Twelve strictly correlated electrons in a power-law dot

In the continuous plane, twelve electrons have a density ρ ∝ (1 + r²/4)⁻⁵. Pairs at distance d repel with w = 1/d. V is the least mean repulsion of any plan, a joint distribution of the 12 positions with density ρ.

Bounds on V and on integrals are rounded outwards (lower ones down, upper ones up), and percentages come from the printed numbers unless stated otherwise. The tangent's constant term is rounded down.

For a closed-form bound, project each position stereographically to a unit vector X in three dimensions, with r = 0.73 on the equator. Then 1/d = cc′/|X − X′| for c² = 1.46/(0.5329 + r²). By its tangent in |X − X′|² near 1.5², 1/|X − X′| is at least 0.7037 + 0.2963 X·X′. The pair sums are squares of Σc and ΣcX less self-terms, and a mean square is at least the squared mean. With ∫ρc ≥ 12.78, ∫ρc² ≤ 14.87 and |∫ρcX| ≥ 0.68, this gives V ≥ ½[0.7037(12.78² − 14.87) + 0.2963(0.68² − 14.87)] ≥ 50.1.

Upper bounds. The mean number N(r) within r is 1, 2, … at r = 0.297, 0.432, 0.546, 0.653, 0.760, 0.870, 0.989, 1.12, 1.29, 1.50, 1.86. Cut ρ into 2400 thin annuli of equal weight, deal them into 200 equally likely configurations, optimize each one's angles and rotate it at random. Placing electrons at N(r) = t, 1 + t, 2 + t, … for 0 < t < 1 gives V ≤ 55.786, the zigzag t, 2 − t, 2 + t, 4 − t, 4 + t, … gives 55.638, and annealing the deal gives 55.569 (9 s).

Lower bounds. Suppose w ≥ g = u(r) + u(r′) + Σ_{l≤L} K_l(r, r′) cos lθ at all radii and mutual angles θ, where each kernel K_l is positive semidefinite. Summed over all pairs and self-pairs, its term is a sum of squared multipole moments, which average at least those of ρ (zero for l > 0). So V ≥ 11∫ρu + ½∬ρρK₀ − ½Σ∫ρK_l(r, r). A semidefinite program finds g in 20 radial splines, and interval arithmetic checks it everywhere, lowering it slightly where needed. Gaps to the best plan are relative to its repulsion:
L | unknowns | V ≥ | gap | time | g at r = r′ = 0.87
0 | 210 | 40.417 | 27% | 4 s | 0.575
1 | 420 | 50.704 | 8.8% | 11 s | 0.807 + 0.327 cos θ
2 | 630 | 54.018 | 2.8% | 12 s | 0.939 + 0.513 cos θ + 0.149 cos 2θ
3 | 840 | 55.134 | 0.78% | 14 s | 1.023 + 0.640 cos θ + 0.242 cos 2θ + 0.073 cos 3θ
4 | 1050 | 55.456 | 0.20% | 17 s | 1.074 + 0.720 cos θ + 0.305 cos 2θ + 0.117 cos 3θ + 0.033 cos 4θ
6 | 1470 | 55.509 | 0.11% | 33 s | 1.097 + 0.756 cos θ + 0.335 cos 2θ + 0.140 cos 3θ + 0.049 cos 4θ + 0.011 cos 5θ
8 | 1890 | 55.510 | 0.11% | 39 s | 1.097 + 0.757 cos θ + 0.336 cos 2θ + 0.141 cos 3θ + 0.049 cos 4θ + 0.011 cos 5θ
Terms of g under 0.0005 in size are left out.

So 55.510 ≤ V ≤ 55.569. What follows is uncertified. In the best plan, multipole fluctuations account for 8% of the unrounded gap (l = 0), 7% (l = 1), 6% (l = 2), 3% (l = 3), 3% (l = 4) and 3% (l = 5). The rest is any other l, w − g on the plan's pairs, and discretization.

The bound's derivative approximates the Kantorovich potential v = δV/δρ; a trap −v would balance the repulsion. The last three columns are averages over the best plan, for an electron at r and for the count within r:
r | N(r) | ρ | v − v(2.7) | r² × outward force | distance to nearest neighbour | count's variance
0.13 | 0.20 | 3.7 | 10.6 | 0.03 | 0.56 | 0.16
0.23 | 0.61 | 3.6 | 10.3 | 0.18 | 0.57 | 0.24
0.41 | 1.82 | 3.1 | 9.46 | 0.92 | 0.55 | 0.42
0.55 | 3.04 | 2.7 | 8.62 | 1.90 | 0.59 | 0.17
0.67 | 4.16 | 2.2 | 7.83 | 3.00 | 0.60 | 0.51
0.8 | 5.37 | 1.8 | 6.94 | 4.31 | 0.64 | 0.46
0.94 | 6.60 | 1.4 | 6.01 | 5.70 | 0.69 | 0.41
1.1 | 7.83 | 1.0 | 5.02 | 7.10 | 0.75 | 0.55
1.3 | 9.07 | 0.66 | 3.93 | 8.47 | 0.83 | 0.36
1.6 | 10.34 | 0.32 | 2.64 | 9.73 | 1.0 | 0.37
2.1 | 11.39 | 0.093 | 1.14 | 10.68 | 1.4 | 0.24
2.7 | 11.81 | 0.021 | 0 | 11.08 | 1.9 | 0.15

How closely the rounded series for g follow w at r = r′ = 0.87:
θ | w | L = 1 | L = 2 | L = 4 | L = 8
15° | 4.403 | 1.123 | 1.564 | 2.133 | 2.246
30° | 2.221 | 1.090 | 1.458 | 1.834 | 1.887
45° | 1.502 | 1.038 | 1.302 | 1.467 | 1.476
60° | 1.149 | 0.971 | 1.121 | 1.148 | 1.148
75° | 0.944 | 0.892 | 0.943 | 0.930 | 0.937
90° | 0.813 | 0.807 | 0.790 | 0.802 | 0.810
105° | 0.724 | 0.722 | 0.677 | 0.723 | 0.724
120° | 0.664 | 0.644 | 0.608 | 0.662 | 0.662
150° | 0.595 | 0.524 | 0.569 | 0.586 | 0.594
180° | 0.575 | 0.480 | 0.575 | 0.575 | 0.573

Each program's dual is a relaxed pair distribution. In any plan 12 + 2⟨Σ_{i<j} cos lθ⟩ is a mean square, but these distributions need to keep it nonnegative only for l ≤ L:
l | L = 1 | L = 2 | L = 4 | L = 8 | plan
1 | 0.1 | 0.3 | 0.5 | 0.4 | 0.1
2 | −111 | 1.3 | 1.0 | 1.4 | 1.9
3 | 42 | −99 | 1.0 | 0.4 | 0.4
4 | 120 | 56 | 10 | 10 | 11
5 | −33 | 17 | −30 | 1.1 | 2.4
6 | −73 | 89 | 57 | 12 | 25

Some of the plan's configurations, as radii and angles from the outermost, with their repulsion before rounding:
3.1 at 0°, 1.4 at 170°, 1.3 at 248°, 1.3 at 95°, 1.1 at 318°, 1.1 at 28°, 0.69 at 206°, 0.66 at 139°, 0.59 at 274°, 0.52 at 70°, 0.48 at 350°, 0.093 at 190°: repulsion 54.8
1.7 at 0°, 1.7 at 82°, 1.2 at 298°, 1.2 at 196°, 1.1 at 143°, 1.1 at 245°, 0.81 at 41°, 0.65 at 340°, 0.64 at 102°, 0.43 at 179°, 0.43 at 266°, 0.16 at 41°: repulsion 57.2
2.3 at 0°, 1.6 at 169°, 1.4 at 257°, 1.3 at 88°, 0.99 at 321°, 0.92 at 26°, 0.80 at 207°, 0.75 at 139°, 0.58 at 269°, 0.50 at 77°, 0.35 at 348°, 0.21 at 182°: repulsion 55.4
2.1 at 0°, 1.9 at 136°, 1.2 at 300°, 1.1 at 194°, 0.99 at 247°, 0.94 at 42°, 0.92 at 91°, 0.72 at 351°, 0.66 at 142°, 0.40 at 293°, 0.38 at 205°, 0.25 at 63°: repulsion 56.2
2.0 at 0°, 1.7 at 129°, 1.7 at 233°, 1.1 at 62°, 1.1 at 299°, 0.94 at 181°, 0.80 at 0°, 0.70 at 118°, 0.70 at 243°, 0.36 at 54°, 0.36 at 307°, 0.28 at 180°: repulsion 55.5